The order of the low levels of BH₃⁶⁺ (centred triangle, R = 2 bohr)

Two electrons move in the continuum around fixed nuclei: H(1), H(2) and H(3) form an equilateral triangle, at a distance R from B at its centre, where R = 2. In atomic units Ĥ = h₁ + h₂ + 1/r₁₂, with h = −∇²/2 − 5/r_B − 1/r_H(1) − 1/r_H(2) − 1/r_H(3). Energies omit the nuclear repulsion, 3·5/2 + 3·1/3.464 ≈ 8.366. The point group is D3h, with B at (0, 0, 0), H(1) at (2.00, 0, 0), H(2) at (−1.00, 1.73, 0) and H(3) at (−1.00, −1.73, 0). Levels are numbered 1¹A₁′, 2¹A₁′, … in each sector. How much of their order can be proved?

Bounds are rounded outwards (lower ones down, upper ones up). Gaps come from the printed numbers.

The states of h below −1.49 are counted by the eigenvalues above 1 of its Birman–Schwinger kernel. Expanding that in 2024 Sturmians, with a bound on the rest, shows that eigenvalue number 31 is at most 0.961, so there are only 30: 7×a₁′ + 6×e′ + 4×a₂″ + 3×e″ + a₂′. Gaussian orbitals |i⟩ approximate those, and 3×e′ + 3×a₁′ + 2×a₂″ more allow for correlation. Bounds on their residuals prove h ≥ Σ eᵢ|i⟩⟨i| − 1.49(1 − P), where P projects on all 41. These are the main ones used below, with their radius about the centre of charge, their mean inverse distance from each kind of centre (which shows where they sit) and their e:

orbital | √⟨r²⟩ | ⟨1/r_B⟩ | ⟨1/r_H(1)⟩ | e
1a₁′ | 0.346 | 5.00 | 0.50 | −14.002
1e′ | 1.12 | 1.23 | 0.53 | −4.681
2a₁′ | 1.30 | 1.24 | 0.52 | −4.645
1a₂″ | 1.06 | 1.28 | 0.47 | −4.541
2e′ | 2.0 | 0.66 | 0.65 | −3.119
3a₁′ | 2.1 | 0.69 | 0.62 | −2.961
1e″ | 1.9 | 0.63 | 0.44 | −2.676
3e′ | 2.1 | 0.65 | 0.45 | −2.663
4a₁′ | 2.3 | 0.64 | 0.39 | −2.514
2a₂″ | 2.3 | 0.65 | 0.39 | −2.505
5a₁′ | 2.5 | 0.47 | 0.47 | −2.064

Without repulsion a configuration has its bare energy, the sum of its e. A state with an electron outside P is only known to lie above −14.002 − 1.49 = −15.492, a ceiling on every bound from these orbitals. Bazley's projection restores part of the repulsion: by Cauchy–Schwarz, 1/r₁₂ is at least the operator that is (Q r₁₂ Q)⁻¹ on a set Q of configurations and 0 elsewhere, so that replacement lowers every level. Here Q holds all 1681 products, and the true Ĥ in the same space gives upper bounds (43 s). Each gap is relative to the level's distance below the one-electron ion at −14.000.

level | leading configuration (uncertified) | its bare energy | lower | upper | gap
1¹A₁′ | (1a₁′)² 98% | −14.002 − 14.002 = −28.004 | −25.258 | −25.021 | 2.2%
1³A₁′ | 1a₁′ 2a₁′ 97% | −14.002 − 4.645 = −18.647 | −17.766 | −17.757 | 0.24%
1³E′ | 1a₁′ 1e′ 95% | −14.002 − 4.681 = −18.683 | −17.665 | −17.649 | 0.44%
2¹A₁′ | 1a₁′ 2a₁′ 93% | −14.002 − 4.645 = −18.647 | −17.646 | −17.604 | 1.2%
1¹E′ | 1a₁′ 1e′ 92% | −14.002 − 4.681 = −18.683 | −17.593 | −17.559 | 0.96%
1³A₂″ | 1a₁′ 1a₂″ 97% | −14.002 − 4.541 = −18.543 | −17.476 | −17.455 | 0.61%
1¹A₂″ | 1a₁′ 1a₂″ 94% | −14.002 − 4.541 = −18.543 | −17.390 | −17.345 | 1.3%
2³E′ | 1a₁′ 2e′ 95% | −14.002 − 3.119 = −17.121 | −16.506 | −16.489 | 0.68%
2¹E′ | 1a₁′ 2e′ 91% | −14.002 − 3.119 = −17.121 | −16.483 | −16.460 | 0.93%
2³A₁′ | 1a₁′ 3a₁′ 96% | −14.002 − 2.961 = −16.963 | −16.379 | −16.362 | 0.72%
3¹A₁′ | 1a₁′ 3a₁′ 92% | −14.002 − 2.961 = −16.963 | −16.339 | −16.310 | 1.3%
1³E″ | 1a₁′ 1e″ 96% | −14.002 − 2.676 = −16.678 | −16.113 | −16.078 | 1.7%
1¹E″ | 1a₁′ 1e″ 96% | −14.002 − 2.676 = −16.678 | −16.112 | −16.076 | 1.7%
3³E′ | 1a₁′ 3e′ 93% | −14.002 − 2.663 = −16.665 | −16.081 | −16.065 | 0.77%
3¹E′ | 1a₁′ 3e′ 88% | −14.002 − 2.663 = −16.665 | −16.054 | −16.028 | 1.3%
3³A₁′ | 1a₁′ 4a₁′ 94% | −14.002 − 2.514 = −16.516 | −15.978 | −15.965 | 0.66%
4¹A₁′ | 1a₁′ 4a₁′ 90% | −14.002 − 2.514 = −16.516 | −15.950 | −15.926 | 1.2%
2³A₂″ | 1a₁′ 2a₂″ 92% | −14.002 − 2.505 = −16.507 | −15.942 | −15.927 | 0.78%
2¹A₂″ | 1a₁′ 2a₂″ 87% | −14.002 − 2.505 = −16.507 | −15.907 | −15.879 | 1.5%
4³A₁′ | 1a₁′ 5a₁′ 96% | −14.002 − 2.064 = −16.066 | −15.638 | −15.601 | 2.3%
5¹A₁′ | 1a₁′ 5a₁′ 96% | −14.002 − 2.064 = −16.066 | −15.637 | −15.600 | 2.3%

The same calculation puts every other level at −15.560 or above, so exactly 7·1 + 4·2 + 6·3 + 4·6 = 57 states lie lower, counting each level's spin and spatial degeneracy. The proved order is 1¹A₁′ < 1³A₁′ < 1³E′ < 2¹A₁′ < 1¹E′ < 1³A₂″ < 1¹A₂″ < 2³E′ < 2¹E′ < 2³A₁′ < 3¹A₁′ < {1³E″, 1¹E″, 3³E′} < 3¹E′ < 3³A₁′ < {4¹A₁′, 2³A₂″} < 2¹A₂″ < {4³A₁′, 5¹A₁′}, with overlapping enclosures in braces. Repulsion puts 2¹A₁′ below 1¹E′, although 1a₁′ 2a₁′ starts 0.036 above 1a₁′ 1e′.

Separate Temple–Lehmann bounds with correlated Gaussians narrow 1¹A₁′ to [−25.0310783, −25.0310488], 1³A₁′ to [−17.758366, −17.758227], 1³E′ to [−17.651441, −17.650744] and 2¹A₁′ to [−17.60744, −17.60671].

Where one configuration makes up at least half of both a triplet and a singlet of the same symmetry, the best of these enclosures test Hund's rule. The means are those of the pure configuration in each spin:

configuration | levels | ⟨r₁₂⟩ | ⟨1/r₁₂⟩ | singlet − triplet | lower level
1a₁′ 2a₁′ | 1³A₁′, 2¹A₁′ | 1.26, 1.24 | 0.934, 1.15 | [0.150787, 0.151656] | triplet
1a₁′ 1e′ | 1³E′, 1¹E′ | 1.10, 1.04 | 1.11, 1.27 | [0.057744, 0.092441] | triplet
1a₁′ 1a₂″ | 1³A₂″, 1¹A₂″ | 1.05, 0.991 | 1.15, 1.33 | [0.065, 0.131] | triplet
1a₁′ 2e′ | 2³E′, 2¹E′ | 1.91, 1.90 | 0.636, 0.670 | [0.006, 0.046] | triplet
1a₁′ 3a₁′ | 2³A₁′, 3¹A₁′ | 1.97, 1.97 | 0.610, 0.661 | [0.023, 0.069] | triplet
1a₁′ 1e″ | 1³E″, 1¹E″ | 1.84, 1.84 | 0.628, 0.632 | [−0.034, 0.037] | undecided
1a₁′ 3e′ | 3³E′, 3¹E′ | 2.02, 2.01 | 0.624, 0.665 | [0.011, 0.053] | triplet
1a₁′ 4a₁′ | 3³A₁′, 4¹A₁′ | 2.13, 2.13 | 0.581, 0.624 | [0.015, 0.052] | triplet
1a₁′ 2a₂″ | 2³A₂″, 2¹A₂″ | 2.18, 2.17 | 0.604, 0.666 | [0.020, 0.063] | triplet
1a₁′ 5a₁′ | 4³A₁′, 5¹A₁′ | 2.42, 2.42 | 0.467, 0.470 | [−0.036, 0.038] | undecided